Order of two Bloch levels at Γ in a tetragonal lattice with space group P4₁2₁2

A particle in the infinite continuum has H = −∇² + V, with

V = 0.3 C₁ − 0.2 C₂
C₁ = sin x cos z + sin x sin z + sin y cos z − sin y sin z
C₂ = sin 2x cos z − sin 2x sin z + sin 2y cos z + sin 2y sin z

The coordinates are the phases bᵢ·r of the cell's reciprocal basis, so ∇² = ∂x² + ∂y² + 0.75∂z², with energies in units of ħ²b₁²/2m. Reciprocal vectors G = (h, j, l) have integer entries, and |G|² = h² + j² + 0.75l².

At Bloch vector k = (0, 0, 0), sector A is even under (x, y, z) → (−y, −x, −z + π), and odd under (−x + π, y + π, −z + π/2). Sector B is odd under (−x + π, y + π, −z + π/2) and (−y, −x, −z + π). Bound their lowest levels, E_A and E_B, and Δ = E_B − E_A.

Bounds are rounded outwards (lower ones down, upper ones up), and each term in a sum's upper bound is rounded up. Percentages and bounds on Δ come from the printed numbers.

Term by term V ≥ −(0.3×4 + 0.2×4) = −2, and subdividing the cell proves V ≥ v = −0.869.

Sector A has symmetrized waves of kinetic energy 1, 1.75, 2, …, of which seven are needed.

function | kinetic energy t | mean square
f₁ = cos x + cos y | 1 | 1
f₂ = sin x cos z − sin x sin z + sin y cos z + sin y sin z | 1.75 | 1
f₃ = sin(x + y) cos z + sin(x − y) sin z | 2.75 | 1/2
f₄ = sin 2x cos z + sin 2x sin z + sin 2y cos z − sin 2y sin z | 4.75 | 1
f₅ = sin(2x + y) sin z − sin(2x − y) cos z − sin(x + 2y) sin z + sin(x − 2y) cos z | 5.75 | 1
f₆ = sin(2x + y) cos z − sin(2x − y) sin z + sin(x + 2y) cos z − sin(x − 2y) sin z | 5.75 | 1
f₇ = sin 3x cos z − sin 3x sin z + sin 3y cos z + sin 3y sin z | 9.75 | 1

C₁f₁ = f₃ + (1/2) f₄
C₂f₁ = (1/2) f₂ − (1/2) f₅ + (1/2) f₆ + (1/2) f₇
Vf₁ = −0.1 f₂ + 0.3 f₃ + 0.15 f₄ + 0.1 f₅ − 0.1 f₆ − 0.1 f₇

So f₁ has energy θ = 1, and squared couplings (after normalization) w₂ = 0.1² = 0.01, w₃ = 0.3²/2 = 0.045, w₄ = 0.15² = 0.0225, w₅ = 0.1² = 0.01, w₆ = 0.1² = 0.01 and w₇ = 0.1² = 0.01. W = V − v is nonnegative with mean 0.869 in f₁, so Cauchy–Schwarz gives W ≥ |Wf₁⟩⟨Wf₁|/⟨f₁, Wf₁⟩ (Aronszajn). This rank-one term lifts the lowest level of −∇² + v from 0.131 to at least E, for any E between that and the next level, 0.881, at which Σ w/(t + v − E) ≤ 0.869²/(E − 0.131) − 0.869. At E = 0.82 the left side is 0.01/0.061 + 0.045/1.061 + 0.0225/3.061 + 0.02/4.061 + 0.01/8.061 ≤ 0.164 + 0.043 + 0.008 + 0.005 + 0.002 = 0.222 and the right is at least 0.227, so E_A ≥ 0.82. V averages 0 in f₃, so f₁ + u f₃ has energy (1 + 0.3 u + 1.375 u²)/(1 + 0.5 u²), and u = −0.17 gives E_A ≤ 0.98.

Sector B starts at t = 1, 1.75, 2.75, …, of which seven are needed.

function | t | mean square
g₁ = cos x − cos y | 1 | 1
g₂ = sin x cos z − sin x sin z − sin y cos z − sin y sin z | 1.75 | 1
g₃ = sin(x + y) sin z + sin(x − y) cos z | 2.75 | 1/2
g₄ = sin 2x cos z + sin 2x sin z − sin 2y cos z + sin 2y sin z | 4.75 | 1
g₅ = sin(2x + y) sin z − sin(2x − y) cos z + sin(x + 2y) sin z − sin(x − 2y) cos z | 5.75 | 1
g₆ = sin(2x + y) cos z − sin(2x − y) sin z − sin(x + 2y) cos z + sin(x − 2y) sin z | 5.75 | 1
g₇ = sin 3x cos z − sin 3x sin z − sin 3y cos z − sin 3y sin z | 9.75 | 1

C₁g₁ = −g₃ + (1/2) g₄
C₂g₁ = (1/2) g₂ + (1/2) g₅ − (1/2) g₆ + (1/2) g₇
Vg₁ = −0.1 g₂ − 0.3 g₃ + 0.15 g₄ − 0.1 g₅ + 0.1 g₆ − 0.1 g₇

Here θ = 1, and w₂ = 0.1² = 0.01, w₃ = 0.3²/2 = 0.045, w₄ = 0.15² = 0.0225, w₅ = 0.1² = 0.01, w₆ = 0.1² = 0.01 and w₇ = 0.1² = 0.01. Now W has mean 0.869, and E = 0.82 lies between 0.131 and 0.881. The sum is 0.01/0.061 + 0.045/1.061 + 0.0225/3.061 + 0.02/4.061 + 0.01/8.061 ≤ 0.164 + 0.043 + 0.008 + 0.005 + 0.002 = 0.222, against 0.869²/0.689 − 0.869 ≥ 0.227, so E_B ≥ 0.82. V averages 0 in g₃, so g₁ + u g₃ has energy (1 − 0.3 u + 1.375 u²)/(1 + 0.5 u²), and u = 0.17 gives E_B ≤ 0.98.

So far −0.16 ≤ Δ ≤ 0.16, which leaves the order open. Now let P project on a sector's n functions of least kinetic energy, listed above or not. Ritz's upper bound ignores the rest. Schur's lower bound keeps the couplings to them, but lowers V to −0.869 among them. Aronszajn's lowers W = V + 0.869 ≥ 0 to WP(PWP)⁻¹PW, and also bounds the second level, which Temple's inequality needs.

sector | n | Ritz (upper) | Schur | Aronszajn | Temple | (upper − best lower)/splitting | time
A | 1 | 1.00 | 0.80 | 0.82 | −8.75 | 4843% | 4 ms
A | 3 | 0.986 | 0.921 | 0.926 | 0.793 | 1614% | 4 ms
A | 7 | 0.9525 | 0.9458 | 0.9459 | 0.8973 | 178% | 4 ms
A | 16 | 0.9481 | 0.9466 | 0.9466 | 0.9298 | 40% | 6 ms
A | 36 | 0.9468057 | 0.9468029 | 0.9468029 | 0.9467306 | 0.075% | 8 ms
A | 81 | 0.94680314 | 0.94680311 | 0.94680311 | 0.94680188 | 0.00081% | 19 ms
B | 1 | 1.00 | 0.80 | 0.82 | −8.75 | 4843% | 5 ms
B | 3 | 0.963 | 0.947 | 0.947 | 0.891 | 431% | 4 ms
B | 7 | 0.9558 | 0.9495 | 0.9495 | 0.9175 | 170% | 5 ms
B | 16 | 0.9517 | 0.9504 | 0.9504 | 0.9387 | 35% | 5 ms
B | 38 | 0.9505215 | 0.9505195 | 0.9505195 | 0.9504812 | 0.054% | 8 ms
B | 84 | 0.95051971 | 0.95051967 | 0.95051967 | 0.95051887 | 0.0011% | 20 ms

Hence 0.00371653 ≤ Δ ≤ 0.00371660, and A is lower. Among all the levels at this k (uncertified), E_A is band 4 and E_B is band 5.

First-order perturbation theory gives Δ = 0, missing the splitting. Second order gives 1 − 0.01/0.75 − 0.045/1.75 − 0.0225/3.75 − 0.02/4.75 − 0.01/8.75 ≈ 0.94960 for A, which is provably too high, by about 75% of |Δ|. For B it gives 1 − 0.01/0.75 − 0.045/1.75 − 0.0225/3.75 − 0.02/4.75 − 0.01/8.75 ≈ 0.94960, which is provably too low, by about 25% of |Δ|.

Against E_B ≈ 0.95052, at n = 7 the Ritz value, 0.95578, is 0.00526 too high and the Schur bound, 0.94951, is 0.00101 too low. The omitted part of the state has mean kinetic energy 6.3 and mean potential −0.02 (uncertified), where the bound assumes −0.869. Giving every omitted function the least of their kinetic energies, 5.75, makes the Schur bound 0.94814, which multiplies its error by 2.4. Using the floor −2 instead makes the Schur bound 0.94731, which multiplies its error by 3.2.